Raising a 2-RDM bound without knowing the answer: three Al–H σ bonds of alane with its Al–H4 bond stretched to 2.75 Å

Alane (AlH₃, SMILES [AlH3]), with its Al–H4 bond stretched from 1.55 to 2.75 Å. Bond lengths in Å: Al–H2, Al–H3 1.55. We keep 6 electrons in 6 localized RHF/6-31G orbitals, and freeze the other 10. Filled in the mean field: 1 = σ(Al–H2), 2 = σ(Al–H3), 3 = σ(Al–H4). Empty: 4 = σ*(Al–H4), 5 = σ*(Al–H2), 6 = σ*(Al–H3).

H = Σ h_pq E_pq + ½ Σ (pq|rs)(E_pq E_rs − δ_qr E_ps), where E_pq = a_p†a_q + b_p†b_q, and a and b annihilate up and down electrons. Our bounds are for this finite model, defined by these rounded integrals, with h_pq = h_qp, (pq|rs) = (qp|rs) = (rs|pq) and all others zero. Repulsion integrals under 12 were replaced by their mean field. All energies are in millihartree.
h11 = −1901, h22 = −1901, h33 = −1473, h44 = −1395, h55 = −1329, h66 = −1329, h12 = −60, h13 = −30, h14 = −5, h15 = 2, h16 = −54, h23 = −30, h24 = −5, h25 = −54, h26 = 2, h34 = −117, h35 = −46, h36 = −46, h45 = −29, h46 = −29, h56 = −71
(11|11) = 532, (11|22) = 235, (11|33) = 187, (11|44) = 233, (11|55) = 464, (11|66) = 252, (22|22) = 532, (22|33) = 187, (22|44) = 233, (22|55) = 252, (22|66) = 464, (33|33) = 398, (33|44) = 356, (33|55) = 202, (33|66) = 202, (44|44) = 355, (44|55) = 242, (44|66) = 242, (55|55) = 439, (55|66) = 261, (66|66) = 439
(14|14) = 14, (15|15) = 118, (16|16) = 14, (24|24) = 14, (25|25) = 14, (26|26) = 118, (34|34) = 118, (35|35) = 12, (36|36) = 12, (45|45) = 18, (46|46) = 18, (56|56) = 17
(11|14) = −13, (11|15) = −105, (11|16) = −16, (11|24) = −14, (11|25) = 35, (11|26) = 30, (11|34) = 51, (11|35) = 38, (11|46) = −30, (11|56) = 24, (22|14) = −14, (22|15) = 30, (22|16) = 35, (22|24) = −13, (22|25) = −16, (22|26) = −105, (22|34) = 51, (22|36) = 38, (22|45) = −30, (22|56) = 24, (33|14) = 23, (33|15) = 21, (33|24) = 23, (33|26) = 21, (33|34) = −86, (33|35) = −15, (33|36) = −15, (33|45) = 23, (33|46) = 23, (33|56) = −17, (44|14) = 17, (44|15) = 26, (44|24) = 17, (44|26) = 26, (44|34) = −47, (44|45) = 16, (44|46) = 16, (55|15) = −95, (55|16) = −12, (55|25) = 25, (55|26) = 27, (55|34) = 49, (55|35) = 31, (55|46) = −18, (55|56) = 17, (66|15) = 27, (66|16) = 25, (66|25) = −12, (66|26) = −95, (66|34) = 49, (66|36) = 31, (66|45) = −18, (66|56) = 17
(13|15) = 16, (14|45) = 13, (15|16) = 13, (23|26) = 16, (24|46) = 13, (25|26) = 13, (34|35) = 17, (34|36) = 17

We want a good lower bound on the energy E of the lowest singlet, and will compare with a trial state only at the end. The variational 2-RDM (two-electron reduced density matrix) lower bound, or bootstrap, is a semidefinite program. Its unknowns are the one- and two-body moments (expectation values), and it minimizes ⟨H⟩ under conditions that the true state meets. The moments that it finds, the minimizer, need not be those of any state. They can be taken real, and averaged over spin rotations. We start with the sum rules ⟨N⟩ = 6, ⟨E_pq N⟩ = 6⟨E_pq⟩ and ⟨S²⟩ = 0, and with ⟨O†O⟩ ≥ 0 for every O that removes two electrons (the P condition), adds two (Q) or moves one (G). At each step we try further conditions, going on to larger ones, up to a limit, if none gains much. We shortlist them by their results, and from that list keep the cheapest that gains at least two thirds as much as the best.

For orbital 1, say, α1 = a1†a1, β1 = b1†b1, α1′ = 1 − α1, n1 = E11, m1 = 2 − n1, and S1 is its spin. Numbers are computed in floating point unless they are called proved. Proved bounds are rounded outwards. Unproved energies and gains can be off by 1 in their last digit, as we round them so that they add up. Working uses the printed numbers, an expectation value given without working uses the unrounded moments, and a 0 may be a small number rounded.

Step 1. P, Q and G give −6720.416. We show a few of the moments, rounded, in units of 10⁻⁴.
moment | meaning | minimizer
m3 | holes in σ(Al–H4) | 1930
n4 | electrons in σ*(Al–H4) | 1838
n5 | electrons in σ*(Al–H2) | 343
m3n4 | holes in σ(Al–H4) times electrons in σ*(Al–H4) | 3563
m1n5 | holes in σ(Al–H2) times electrons in σ*(Al–H2) | 540
m2n6 | holes in σ(Al–H3) times electrons in σ*(Al–H3) | 540
S4·S5 | spin correlation of σ*(Al–H4) and σ*(Al–H2) | −43
S4·S6 | spin correlation of σ*(Al–H4) and σ*(Al–H3) | −43
S3·S4 | spin correlation of σ(Al–H4) and σ*(Al–H4) | −21
E43² | a pair from σ(Al–H4) to σ*(Al–H4) | −5423
E51² | a pair from σ(Al–H2) to σ*(Al–H2) | −2214
E62² | a pair from σ(Al–H3) to σ*(Al–H3) | −2214

Erdahl's T1 condition is ⟨O†O + OO†⟩ ≥ 0 for any sum O of products of three annihilators. The three-body terms cancel. T2 is like T1, but for products of a creator followed by two annihilators. The negative eigenvalues of the whole T1 matrix, over spin orbitals, add up to −2019 in those units, with most weight on products of the orbitals 145 (8%), 246 (8%), 135 (8%) and 236 (8%). Those of T2 add up to −7800, led by 4†35 (3%), 4†36 (3%), 3†15 (3%) and 3†26 (3%).

To find the numbered tests, we scan thousands of simple inequalities at the minimizer, and pick a few that it breaks, favouring short ones with a large estimated gain.

(1) This tests the amplitude for moving an electron from σ*(Al–H2) to σ*(Al–H3) with the T2 operators u = b5†a4a5, v = b5†a4a6 and w = b6†a4a5, writing (u,v) for ⟨u†v + vu†⟩.
(u,u) = ⟨α4α5β5′ + α4′α5′β5⟩ = ⟨β5 + α4α5 − α4β5 − α5β5⟩ = 171 + 55 − 84 − 136 = 6
(v,v) = ⟨α4β5′α6 + α4′β5α6′⟩ = ⟨β5 − α4β5 + α4α6 − β5α6⟩ = 171 − 84 + 55 − 44 = 98
(w,w) = ⟨α4α5β6′ + α4′α5′β6⟩ = ⟨β6 + α4α5 − α4β6 − α5β6⟩ = 171 + 55 − 84 − 44 = 98
(u,v) = ⟨a6†a5α4 − a6†a5β5⟩ = −31 − 18 = −49
(u,w) = ⟨b6†b5 − b6†b5α4 − b6†b5α5⟩ = 62 − (−10) − 18 = 54
(v,w) = ⟨−a6†b6†b5a5⟩ = −36
For O = 4u + v − w, (O,O) = 16(6) + 98 + 98 + 8(−49) − 8(54) − 2(−36) = −460, which is impossible.

T2′ extends T2 by letting each of its two squares add its own single annihilators, on any of the same orbitals, to O. Braces limit O to some orbitals. Three sets in braces give the orbitals for each of O's three factors. Doublet or quartet limits O to that spin. We can ask that a few orbitals have a positive reduced density matrix, with only the electron numbers and spins that the other orbitals can complete. Its higher moments are new unknowns, shared with any other condition on those orbitals.
A condition's cost is its number of Lagrange multipliers: one for an equation or inequality, and r(r + 1)/2 for each spin block with r rows, which makes 2034 for P, Q and G. Its least eigenvalue is that of its matrix at the current minimizer, in the moments' units, with a row for each distinct product of operators. Its gain is the rise in the bound when we add it and solve again. A density matrix has a row for each allowed state. Higher moments are chosen to make the least eigenvalue as large as possible, even where kept conditions share them.
To search for good orbitals for a type of condition, we estimate the gains of many choices, solve with up to three of the most promising, and list the best. Other candidates may just take the orbitals of a numbered test. In all we solve with 14 conditions, and list 6.
condition | cost | least eigenvalue | gain
T2 on {5,6}†{4}{5,6} | 46 | −48 | 0.242
T1 on {1}{2,4}{4,5,6} | 81 | −41 | 0.437
T2′ on {1,2} | 81 | 3.5 | 0.000
quartet T2 on {4,6}†{2,4,5,6}{3,4,5,6} | 210 | −33 | 0.613
density matrices of {3,5,6} and {4,5,6} | 210 | −4.6 | 0.511
T1 on {3,4,5,6} | 220 | −63 | 0.311
We keep T1 on {1}{2,4}{4,5,6}, and the bound rises to −6719.979.

Step 2. From here on we mostly pick moments that have changed a lot, or that a test below depends on.
moment | meaning | last minimizer | minimizer
n5 | electrons in σ*(Al–H2) | 343 | 340
m1m3 | holes in σ(Al–H2) times holes in σ(Al–H4) | 218 | 94
m1n4 | holes in σ(Al–H2) times electrons in σ*(Al–H4) | 260 | 164
E43E63 | electrons from σ(Al–H4) to σ*(Al–H4) and from σ(Al–H4) to σ*(Al–H3) | −974 | −993
E63E45 | electrons from σ(Al–H4) to σ*(Al–H3) and from σ*(Al–H2) to σ*(Al–H4) | −51 | −78

The negative eigenvalues of T1 add up to −1647, led by 135 (14%), 246 (14%), 234 (7%) and 256 (7%). Those of T2 add up to −6354, led by 3†26 (4%), 4†15 (4%), 1†26 (3%) and 2†15 (3%).

(2) This tests the amplitude for moving an electron from σ*(Al–H2) to σ*(Al–H3) with the T2 operators u = b5†a4a5, v = b5†a3a5 and w = b5†a4a6.
(u,u) = ⟨α4α5β5′ + α4′α5′β5⟩ = ⟨β5 + α4α5 − α4β5 − α5β5⟩ = 170 + 50 − 77 − 135 = 8
(v,v) = ⟨α3α5β5′ + α3′α5′β5⟩ = ⟨α5 − α3′α5 + α3′β5 − α5β5⟩ = 170 − 71 + 67 − 135 = 31
(w,w) = ⟨α4β5′α6 + α4′β5α6′⟩ = ⟨β5 − α4β5 + α4α6 − β5α6⟩ = 170 − 77 + 51 − 31 = 113
(u,v) = ⟨a4†a3α5 − a4†a3β5⟩ = 5 − (−6) = 11
(u,w) = ⟨a6†a5α4 − a6†a5β5⟩ = −25 − 16 = −41
(v,w) = ⟨a4†a6†a5a3⟩ = 14
For O = 3u − v + w, (O,O) = 9(8) + 31 + 113 − 6(11) + 6(−41) − 2(14) = −124, which is impossible.

(3) X = α1′ + α3′ − α5 takes integer values, so X(X − 1) ≥ 0.
⟨½X(X − 1)⟩ = ⟨α5 + α1′α3′ − α1′α5 − α3′α5⟩ = 170 + 21 − 132 − 71 = −12, which is impossible.

We solve with 16 conditions, and list 8.
condition | cost | least eigenvalue | gain
(3) alone | 1 | – | 0.070
(2) with any coefficients | 6 | −11 | 0.079
T2′ on {5,6} | 81 | −4.7 | 0.015
density matrix of {1,3,5} | 105 | −1.1 | 0.175
quartet T2 on {4,6}†{2,4,5,6}{3,4,5,6} | 210 | −19 | 0.346
T1 on {2,4,5,6} | 220 | −33 | 0.378
quartet T2 on {3,5,6}†{1,4,5,6}{3,4,5,6} | 465 | −39 | 0.609
T1 on {1,5}{1,2,3}{4,5,6} | 543 | −41 | 1.028
We keep T1 on {1,5}{1,2,3}{4,5,6}, and the bound rises to −6718.951.

Step 3.
moment | meaning | last minimizer | minimizer
m3 | holes in σ(Al–H4) | 1936 | 1921
m2m3 | holes in σ(Al–H3) times holes in σ(Al–H4) | 233 | 121
m2n4 | holes in σ(Al–H3) times electrons in σ*(Al–H4) | 293 | 165
m3n6 | holes in σ(Al–H4) times electrons in σ*(Al–H3) | 289 | 240
E54 | an electron from σ*(Al–H4) to σ*(Al–H2) | 347 | 367

The negative eigenvalues of T1 add up to −565, led by 234 (9%), 246 (8%), 156 (7%) and 134 (7%). Those of T2 add up to −2672, led by 1†26 (3%), 6†34 (3%), 2†15 (3%) and 3†26 (3%).

(4) This tests the amplitude for moving an electron from σ(Al–H4) to σ*(Al–H3) with the T2 operators u = b3†a2a3, v = b3†a2a6, w = b1†a1a2 and x = b2†a3a6.
(u,u) = ⟨α2α3β3′ + α2′α3′β3⟩ = ⟨β3′ + α2′α3′ − α2′β3′ − α3′β3′⟩ = 961 + 28 − 33 − 928 = 28
(v,v) = ⟨α2β3′α6 + α2′β3α6′⟩ = ⟨α2′ − α2′β3′ − α2′α6 + β3′α6⟩ = 136 − 33 − 123 + 58 = 38
(w,w) = ⟨α1β1′α2 + α1′β1α2′⟩ = ⟨β1′ − α1′β1′ + α1′α2′ − β1′α2′⟩ = 137 − 128 + 33 − 35 = 7
(x,x) = ⟨β2′α3α6 + β2α3′α6′⟩ = ⟨α3′ − β2′α3′ + β2′α6 − α3′α6⟩ = 961 − 33 + 123 − 62 = 989
(u,v) = ⟨−a6†a3α2′ + a6†a3β3′⟩ = −3 + (−30) = −33
(u,w) = ⟨a1†b3†b1a3⟩ = 5
(u,x) = ⟨a6†b3†b2a2⟩ = −6
(v,w) = ⟨a6†b1†b3a1⟩ = −1
(v,x) = ⟨−a3†b3†b2a2⟩ = −91
(w,x) = 0
For O = 12u + 11v − 5w + x, (O,O) = 144(28) + 121(38) + 25(7) + 989 + 264(−33) − 120(5) + 24(−6) − 110(−1) + 22(−91) − 10(0) = −1554, which is impossible.

We solve with 22 conditions, and list 11.
condition | cost | least eigenvalue | gain
(4) alone | 1 | – | 0.017
T1 on {2,3,4,6} | 220 | −13 | 0.094
quartet T2 on {1,4,5,6} | 300 | −15 | 0.101
density matrices of {1,2,6}, {2,3,6} and {4,5,6} | 315 | −1.2 | 0.196
quartet T2 on {3,5,6}†{1,4,5,6}{3,4,5,6} | 465 | −8.7 | 0.109
T2′ on {4,5,6} | 606 | −14 | 0.030
T2 on {1,2,3}†{2,3}{1,3,6} | 681 | −7.6 | 0.032
quartet T2 on {1,2,3,4}†{1,3,4,6}{2,3,4,6} | 820 | −15 | 0.232
T1 on {1,2,4}{2,4,6}{2,3,5,6} | 1126 | −23 | 0.515
T2 on {3,4,5,6}†{4,5}{1,3,5,6} | 2236 | −16 | 0.150
all of T1 | 2695 | −31 | 1.194
We keep all of T1, and the bound rises to −6717.757.

Step 4.
moment | meaning | last minimizer | minimizer
m1m2 | holes in σ(Al–H2) times holes in σ(Al–H3) | 136 | 34
m1n6 | holes in σ(Al–H2) times electrons in σ*(Al–H3) | 133 | 39
m2n4 | holes in σ(Al–H3) times electrons in σ*(Al–H4) | 165 | 65
E54² | a pair from σ*(Al–H4) to σ*(Al–H2) | 139 | 95
E64² | a pair from σ*(Al–H4) to σ*(Al–H3) | 149 | 95

The whole T1 matrix has hardly any negative part. The negative eigenvalues of T2 add up to −201, led by 5†15 (6%), 6†26 (6%), 4†14 (6%) and 4†24 (6%).

We solve with 10 conditions, and list 6.
condition | cost | least eigenvalue | gain
quartet T2 on {1,2,3,4}†{1,4,5,6}{2,4,5,6} | 820 | −1.8 | 0.021
density matrix of {1,2,5,6} | 860 | −0.11 | 0.095
T1 on {1,2,3,4,5} | 875 | 0.25 | 0.000
density matrices of {1,2,3,4} and {1,2,5,6} | 1720 | −0.12 | 0.148
quartet T2 | 4095 | −3.2 | 0.093
T2′ on {1,2,3,4,5,6}†{1,2,5,6}{1,2,5,6} | 6552 | −7.9 | 0.153
We keep the density matrices of {1,2,3,4} and {1,2,5,6}, and the bound rises to −6717.609.

We stop here, as the conditions' gains have become small next to their total so far.

How much is still missing? The bound has risen by 2.807, while the sum of T2's negative eigenvalues, in units of 10⁻⁴, has gone from −7800 to −72. But that sum can't see what T2 itself misses, so a small one doesn't mean a small gap. To know, we need an upper bound.
A configuration lists the number of electrons in each orbital. The upper bound comes from a trial state, here the lowest singlet eigenvector, at −6717.329. Its main configurations, with their weights rounded down, are 222000 88.2%, 220200 7.8%, 022020 0.98%, 202002 0.98%, 220110 0.50%, 220101 0.50%. So the gap was 3.087 and is now 0.280, with 91% of it closed.

These four additions cost 5039. Leaving out each addition in turn would lose 0.000, 0.000, 0.642 and 0.148. So T1 on {1,5}{1,2,3}{4,5,6}, for one, could now be dropped. For comparison, P, Q and G would leave 0.428 with all of T1 at a cost of 2695, or 0.029 with all of T2′ at a cost of 30201.

For the conditions that we kept, the Lagrange multipliers write H as a constant plus terms with nonnegative expectation values (a sum-of-squares certificate, too long to print). Rounding them and the trial state, checking in exact arithmetic and rounding the result outwards proves −6717.610 ≤ E ≤ −6717.329.
Evaluating the certificate in the trial state shows where the remaining gap is, rounded so as to add up: 0.008 in P, 0.019 in Q, 0.047 in G, 0.135 in all of T1 and 0.071 in the density matrices of {1,2,3,4} and {1,2,5,6}. The other conditions have under 0.001 each.